Order of two Bloch levels at Γ in a tetragonal lattice with space group P4₂/nmc

A particle in the infinite continuum has H = −∇² + V, with

V = 0.3 C₁ + 0.3 C₂ − 0.3 C₃
C₁ = cos 2z
C₂ = sin x sin z − sin y sin z
C₃ = sin x sin 2z + sin y sin 2z

The coordinates are the phases bᵢ·r of the cell's reciprocal basis, so ∇² = ∂x² + ∂y² + 0.25∂z², with energies in units of ħ²b₁²/2m. Reciprocal vectors G = (h, j, l) have integer entries, and |G|² = h² + j² + 0.25l².

At Bloch vector k = (0, 0, 0), sector A is even under (x, y, z) → (−x + π, y, z) and (y + π, x + π, −z + π), and odd under (y, x, z + π). Sector B is even under (x + π, y + π, −z) and (x, −y + π, z), and odd under (−y + π, −x + π, z + π). Bound their lowest levels, E_A and E_B, and Δ = E_B − E_A.

Bounds are rounded outwards (lower ones down, upper ones up). Percentages and bounds on Δ come from the printed numbers.

Term by term V ≥ −(0.3×1 + 0.3×2 + 0.3×2) = −1.5, and subdividing the cell proves V ≥ v = −0.901.

Sector A has symmetrized waves of kinetic energy 0.25, 1, 1.25, …, of which nine are needed.

function | kinetic energy t | mean square
f₁ = sin z | 0.25 | 1/2
f₂ = sin x − sin y | 1 | 1
f₃ = sin x cos z + sin y cos z | 1.25 | 1/2
f₄ = sin x cos 2z − sin y cos 2z | 2 | 1/2
f₅ = sin x sin y sin z | 2.25 | 1/8
f₆ = sin 3z | 2.25 | 1/2
f₇ = sin x cos 3z + sin y cos 3z | 3.25 | 1/2
f₈ = cos 2x sin z + cos 2y sin z | 4.25 | 1/2
f₉ = cos 2x sin 2z − cos 2y sin 2z | 5 | 1/2

C₁f₁ = −(1/2) f₁ + (1/2) f₆
C₂f₁ = (1/2) f₂ − (1/2) f₄
C₃f₁ = (1/2) f₃ − (1/2) f₇
Vf₁ = −0.15 f₁ + 0.15 f₂ − 0.15 f₃ − 0.15 f₄ + 0.15 f₆ + 0.15 f₇
C₁f₂ = f₄
C₂f₂ = f₁ − 2 f₅ − (1/2) f₈
C₃f₂ = −(1/2) f₉
Vf₂ = 0.3 f₁ + 0.3 f₄ − 0.6 f₅ − 0.15 f₈ + 0.15 f₉

So f₁ has energy θ = 0.25 − 0.15 = 0.1, and squared couplings (after normalization) w₂ = 0.15²×2 = 0.045, w₃ = 0.15² = 0.0225, w₄ = 0.15² = 0.0225, w₆ = 0.15² = 0.0225 and w₇ = 0.15² = 0.0225. Orthogonal to f₁ and f₂, H ≥ t + v ≥ 1.25 − 0.901 = 0.349. So E = −0.059 is a lower bound if the Schur complement of H − E on f₁ and f₂ is nonnegative. Each other function lowers that by at most the product of its couplings over t + v − E, which leaves 1/2 × [[a, b], [b, c]], with
a = 0.159 − 0.0225/0.408 − 0.0225/1.158 − 0.0225/1.408 − 0.0225/2.408 ≥ 0.059
c = 2.118 − 0.09/1.158 − 0.09/1.408 − 0.0225/3.408 − 0.0225/4.158 ≥ 1.9643
|b| = |0.3 + 0.045/1.158| ≤ 0.3389
As a > 0 and ac ≥ b², E_A ≥ −0.059. From above, f₁ + u f₂ has energy (0.1 + 0.6 u + 2 u²)/(1 + 2 u²), and u = −0.16 gives E_A ≤ 0.053.

Sector B starts at t = 0.25, 1.25, 2, …, of which eleven are needed.

function | t | mean square
g₁ = cos z | 0.25 | 1/2
g₂ = sin x sin z + sin y sin z | 1.25 | 1/2
g₃ = sin x sin 2z − sin y sin 2z | 2 | 1/2
g₄ = sin x sin y cos z | 2.25 | 1/8
g₅ = cos 3z | 2.25 | 1/2
g₆ = sin x sin 3z + sin y sin 3z | 3.25 | 1/2
g₇ = cos 2x − cos 2y | 4 | 1
g₈ = cos 2x cos z + cos 2y cos z | 4.25 | 1/2
g₉ = sin x sin y cos 3z | 4.25 | 1/8
g₁₀ = cos 2x cos 2z − cos 2y cos 2z | 5 | 1/2
g₁₁ = cos 2x cos 3z + cos 2y cos 3z | 6.25 | 1/2

C₁g₁ = (1/2) g₁ + (1/2) g₅
C₂g₁ = (1/2) g₃
C₃g₁ = (1/2) g₂ + (1/2) g₆
Vg₁ = 0.15 g₁ − 0.15 g₂ + 0.15 g₃ + 0.15 g₅ − 0.15 g₆
C₁g₂ = −(1/2) g₂ + (1/2) g₆
C₂g₂ = −(1/4) g₇ + (1/4) g₁₀
C₃g₂ = (1/2) g₁ + g₄ − (1/2) g₅ − (1/4) g₈ − g₉ + (1/4) g₁₁
Vg₂ = −0.15 g₁ − 0.15 g₂ − 0.3 g₄ + 0.15 g₅ + 0.15 g₆ − 0.075 g₇ + 0.075 g₈ + 0.3 g₉ + 0.075 g₁₀ − 0.075 g₁₁

Here θ = 0.25 + 0.15 = 0.4, and w₂ = 0.15² = 0.0225, w₃ = 0.15² = 0.0225, w₅ = 0.15² = 0.0225 and w₆ = 0.15² = 0.0225. Keeping g₁ and g₂, with E = 0.303 below 2 − 0.901:
a = 0.097 − 0.0225/0.796 − 0.0225/1.046 − 0.0225/2.046 ≥ 0.0362
c = 0.797 − 0.045/1.046 − 0.0225/2.046 − 0.01125/2.796 − 0.028125/3.046 − 0.005625/3.796 − 0.005625/5.046 ≥ 0.7271
|b| = |−0.15 − 0.0225/1.046 + 0.0225/2.046| ≤ 0.1606
As a > 0 and ac ≥ b², E_B ≥ 0.303. From above, g₁ + u g₂ has energy (0.4 − 0.3 u + 1.1 u²)/(1 + u²), and u = 0.21 gives E_B ≤ 0.370.

So far 0.25 ≤ Δ ≤ 0.429, which already puts A lower. Now let P project on a sector's n functions of least kinetic energy, listed above or not. Ritz's upper bound ignores the rest. Schur's lower bound keeps the couplings to them, but lowers V to −0.901 among them. Aronszajn's lowers W = V + 0.901 ≥ 0 to WP(PWP)⁻¹PW, and also bounds the second level, which Temple's inequality needs.

sector | n | Ritz (upper) | Schur | Aronszajn | Temple | (upper − best lower)/splitting | time
A | 1 | 0.10 | −0.16 | −0.12 | −0.96 | 66% | 5 ms
A | 3 | 0.037 | −0.022 | −0.015 | −0.062 | 16% | 4 ms
A | 7 | 0.0002 | −0.0013 | −0.0012 | −0.0055 | 0.42% | 6 ms
A | 16 | −0.000923 | −0.001000 | −0.000998 | −0.001463 | 0.023% | 6 ms
A | 37 | −0.00099081 | −0.00099085 | −0.00099085 | −0.00099136 | 1.2×10⁻⁵% | 9 ms
B | 1 | 0.40 | 0.19 | 0.21 | −0.60 | 57% | 6 ms
B | 3 | 0.357 | 0.313 | 0.316 | 0.276 | 12% | 5 ms
B | 7 | 0.33206 | 0.33123 | 0.33125 | 0.32771 | 0.24% | 5 ms
B | 17 | 0.331405 | 0.331382 | 0.331383 | 0.331197 | 0.0066% | 7 ms
B | 40 | 0.33138537 | 0.33138532 | 0.33138532 | 0.33138446 | 1.5×10⁻⁵% | 8 ms

Hence 0.33237613 ≤ Δ ≤ 0.33237622, and A is lower. Among all the levels at this k (uncertified), E_A is band 2 and E_B is band 3.

First-order perturbation theory gives Δ = 0.3. Second order gives 0.1 − 0.045/0.75 − 0.0225/1 − 0.0225/1.75 − 0.0225/2 − 0.0225/3 ≈ −0.014 for A, which is provably too low, by about 3.9% of |Δ|. For B it gives 0.4 − 0.0225/1 − 0.0225/1.75 − 0.0225/2 − 0.0225/3 ≈ 0.346, which is provably too high, by about 4.4% of |Δ|.

Against E_A ≈ −0.000991, at n = 7 the Ritz value, 0.000193, is 0.001184 too high and the Schur bound, −0.001248, is 0.000257 too low. The omitted part of the state has mean kinetic energy 4.6 and mean potential −0.13 (uncertified), where the bound assumes −0.901. Giving every omitted function the least of their kinetic energies, 4.25, makes the Schur bound −0.001429, which multiplies its error by 1.7. Using the floor −1.5 instead makes the Schur bound −0.001536, which multiplies its error by 2.1.